A correlation in the Ising model with three-spin terms on the kagome lattice

The infinite kagome lattice has sites A, B and C in each cell (x,y). The bonds are A–B, A–B(−1,0), A–C, A–C(0,−1), B–C, B–C(1,−1) and their translates, where a bare letter means cell 0. Each site has a spin + or −, and δᵢⱼ is 1 for equal spins and 0 otherwise. Likewise uᵢ = 1 marks a + spin, and tᵢⱼₖ = 1 three spins whose product is +. The Boltzmann weight has a factor (5/3)^δᵢⱼ for each bond and (3/2)^(tᵢⱼₖ) for each triangle of bonds. Bound ⟨δᵢⱼ⟩ on sites A and C(0,−1), averaged over the lattice's symmetries, in any periodic Gibbs state.

Bounds are rounded outwards (lower ones down, upper ones up), and the gaps between them come from the printed numbers.

Averaging over lattice symmetries keeps a state Gibbs. In a Gibbs state any finite set of free sites has Boltzmann probabilities given its boundary (the Dobrushin–Lanford–Ruelle equations), but the boundary's distribution is unknown. So any quantity's average lies between its least and greatest conditional mean, and terms that average to zero by symmetry may be added to it first. The tables give these conditional means, with one boundary state for each distinct row of means, and in each ⟨X⟩ is the wanted average.

Let site 0 = A be free, with the boundary 1 = B, 2 = B(−1,0), 3 = C, 4 = C(0,−1). Take X = (δ₀₁ + δ₀₂ + δ₀₃ + δ₀₄)/4, Y = (δ₁₃ + δ₂₄)/2, V = u₀ and W = (u₁ + u₂ + u₃ + u₄)/4. By symmetry ⟨X⟩ = ⟨Y⟩ and ⟨V⟩ = ⟨W⟩.
boundary | odds +:− | X | Y | V | W | X + (9/4)(X − Y) + (41/7)(V − W) | X + (9/8)(X − Y) + (13/10)(V − W)
++++ | 625:36 | 625/661 | 1 | 625/661 | 1 | 0.504 | 0.813
+++− | 25:9 | 21/34 | 1/2 | 25/34 | 3/4 | 0.796 | 0.731
++−− | 4:9 | 1/2 | 0 | 4/13 | 1/2 | 363/728 | 0.813
+−+− | 9:4 | 1/2 | 1 | 9/13 | 1/2 | 0.501 | 0.188
+−−− | 9:25 | 21/34 | 1/2 | 9/34 | 1/4 | 0.968 | 0.769
−−−− | 729:2500 | 0.77423 | 1 | 0.22577 | 0 | 1.589 | 0.81374
X + (9/4)(X − Y) + (41/7)(V − W) is least at ++−−, so ⟨X⟩ ≥ 363/728. X + (9/8)(X − Y) + (13/10)(V − W) is greatest at −−−−, so ⟨X⟩ ≤ 0.8138.

Let sites 0 = B(−1,0) and 1 = A be free, with the boundary 2 = A(−1,0), 3 = C(−1,0), 4 = C(0,−1), 5 = B, 6 = C. Take X = δ₀₁, Y = (u₀ + u₁)/2, V = u₄ and W = (δ₀₂ + δ₀₃ + δ₀₄ + δ₁₄ + δ₁₅ + δ₁₆ + δ₂₃ + δ₅₆)/8. By symmetry ⟨Y⟩ = ⟨V⟩ and ⟨X⟩ = ⟨W⟩.
boundary | odds ++:+−:−+:−− | X | Y | V | W | X + (1/4)(Y − V) − (1/10)(X − W) | X + (2/7)(Y − V) + (3/4)(X − W)
+++++ | 15625:900:900:324 | 0.8986 | 0.9310 | 1 | 0.9483 | 0.886 | 0.84161
++++− | 625:225:36:81 | 706/967 | 0.781 | 1 | 0.665 | 0.669 | 0.716
+++−− | 5625:2500:324:900 | 0.698 | 0.753 | 1 | 0.746 | 0.641 | 0.591
++−++ | 25:9:9:4 | 29/47 | 34/47 | 0 | 32/47 | 0.804 | 0.776
++−+− | 100:225:36:100 | 200/461 | 1/2 | 0 | 0.551 | 0.571 | 0.489
++−−− | 2025:5625:729:2500 | 0.416 | 0.478 | 0 | 0.743 | 0.568 | 0.307
+−++− | 100:36:36:81 | 181/253 | 136/253 | 1 | 389/1012 | 1147/2024 | 0.832
+−+−− | 225:100:81:225 | 450/631 | 1/2 | 1 | 0.504 | 0.567 | 0.727
+−−+− | 4:9:9:25 | 29/47 | 13/47 | 0 | 81/188 | 0.668 | 0.836
+−−−− | 324:900:729:2500 | 0.6342 | 0.2557 | 0 | 0.6270 | 0.697 | 0.713
−−+−− | 81:36:36:100 | 181/253 | 117/253 | 1 | 321/506 | 0.573 | 0.623
−−−−− | 6561:18225:18225:62500 | 0.6545 | 0.2349 | 0 | 0.8238 | 0.730 | 0.595
X + (1/4)(Y − V) − (1/10)(X − W) is least at +−++−, so ⟨X⟩ ≥ 1147/2024. X + (2/7)(Y − V) + (3/4)(X − W) is greatest at +++++, so ⟨X⟩ ≤ 0.8417.

Let sites 0 = C(0,−1), 1 = B(−1,0) and 2 = A be free, with the boundary 3 = A(0,−1), 4 = B(0,−1), 5 = A(−1,0), 6 = C(−1,0), 7 = B, 8 = C. Take X = (δ₀₁ + δ₀₂ + δ₁₂)/3, Y = (δ₀₃ + δ₀₄ + δ₁₅ + δ₁₆ + δ₂₇ + δ₂₈)/6, V = (u₀ + u₁ + u₂)/3 and W = (u₃ + u₄ + u₅ + u₆ + u₇ + u₈)/6. By symmetry ⟨X⟩ = ⟨Y⟩ and ⟨V⟩ = ⟨W⟩.
boundary | X | Y | V | W | X − (1/4)(X − Y) + (1/17)(V − W) | X + (6/5)(X − Y) + (5/11)(V − W)
++++++ | 0.8741 | 0.9130 | 0.9130 | 1 | 0.879 | 0.7879
+++++− | 0.7223 | 0.7357 | 0.7779 | 5/6 | 0.722 | 0.681
++++−− | 0.6955 | 0.7033 | 0.7541 | 2/3 | 0.703 | 0.726
+++−+− | 0.61607 | 0.59632 | 0.58463 | 2/3 | 0.6063 | 0.602
+++−−− | 0.6011 | 0.6165 | 0.5574 | 1/2 | 0.608 | 0.609
++−−−− | 0.5883 | 0.6502 | 0.5307 | 1/3 | 0.615 | 0.604
+−+−+− | 17/26 | 1/2 | 253/676 | 1/2 | 0.608 | 0.781
+−+−−− | 0.658 | 0.558 | 0.350 | 1/3 | 0.634 | 0.786
+−−−−− | 0.665 | 0.624 | 0.327 | 1/6 | 0.664 | 0.787
−−−−−− | 0.673 | 0.696 | 0.304 | 0 | 0.697 | 0.784
X − (1/4)(X − Y) + (1/17)(V − W) is least at +++−+−, so ⟨X⟩ ≥ 0.6063. X + (6/5)(X − Y) + (5/11)(V − W) is greatest at ++++++, so ⟨X⟩ ≤ 0.7879.

Using every such identity gives a linear program for the boundary states' probabilities. Each row below adds one set of free sites, which replaces any that it contains. Gaps are relative to |⟨δᵢⱼ⟩ − 1/2|, the distance from random states, which is 0.194 at the last row's midpoint.
region added | unknowns | ⟨δᵢⱼ⟩ ≥ | ⟨δᵢⱼ⟩ ≤ | gap | time
each single site | 7 | 0.499 | 0.814 | 162% | <0.01 s
B(−1,0), A | 20 | 0.624 | 0.754 | 67% | 0.01 s
C(0,−1), B(−1,0), A | 16 | 0.654 | 0.754 | 52% | <0.01 s
A, B, A(1,0) | 52 | 0.654 | 0.750 | 49% | 0.02 s
A, C, B(−1,1), A(0,1) | 128 | 0.671 | 0.724 | 27% | 0.06 s
B(0,−1), C(0,−1), A(1,−1), A, B | 200 | 0.671 | 0.724 | 27% | 0.2 s
B(0,−1), C(0,−1), A(1,−1), C(1,−1), A, B | 141 | 0.671 | 0.724 | 27% | 0.08 s
A, B, C, A(1,0), C(1,0), A(0,1), B(0,1) | 72 | 0.678 | 0.713 | 18% | 0.1 s
A, B, C, A(1,0), C(1,0), A(0,1), B(0,1), A(1,1) | 76 | 0.681 | 0.713 | 16% | 0.2 s
A, B, C, A(1,0), B(1,0), C(1,0), A(0,1), B(0,1), C(0,1) | 180 | 0.685 | 0.703 | 9.3% | 2 s

In row 8, the range is [0.559, 0.838] from one region and its own symmetries alone, [0.645, 0.776] with identities between single sites and [0.677, 0.713] with those between pairs. The largest shifts, in total variation, that each neighbour alone can cause in a site's distribution sum to as much as 4×189/442 ≈ 1.71, so Dobrushin's criterion does not apply. With the weight (5/3)^(δᵢⱼ) changed to w^(δᵢⱼ), row 8 gives [0.552, 0.554] at w = 6/5, [0.586, 0.593] at w = 4/3, [0.930, 0.956] at w = 5/2 and [0.756, 0.996] at w = 4.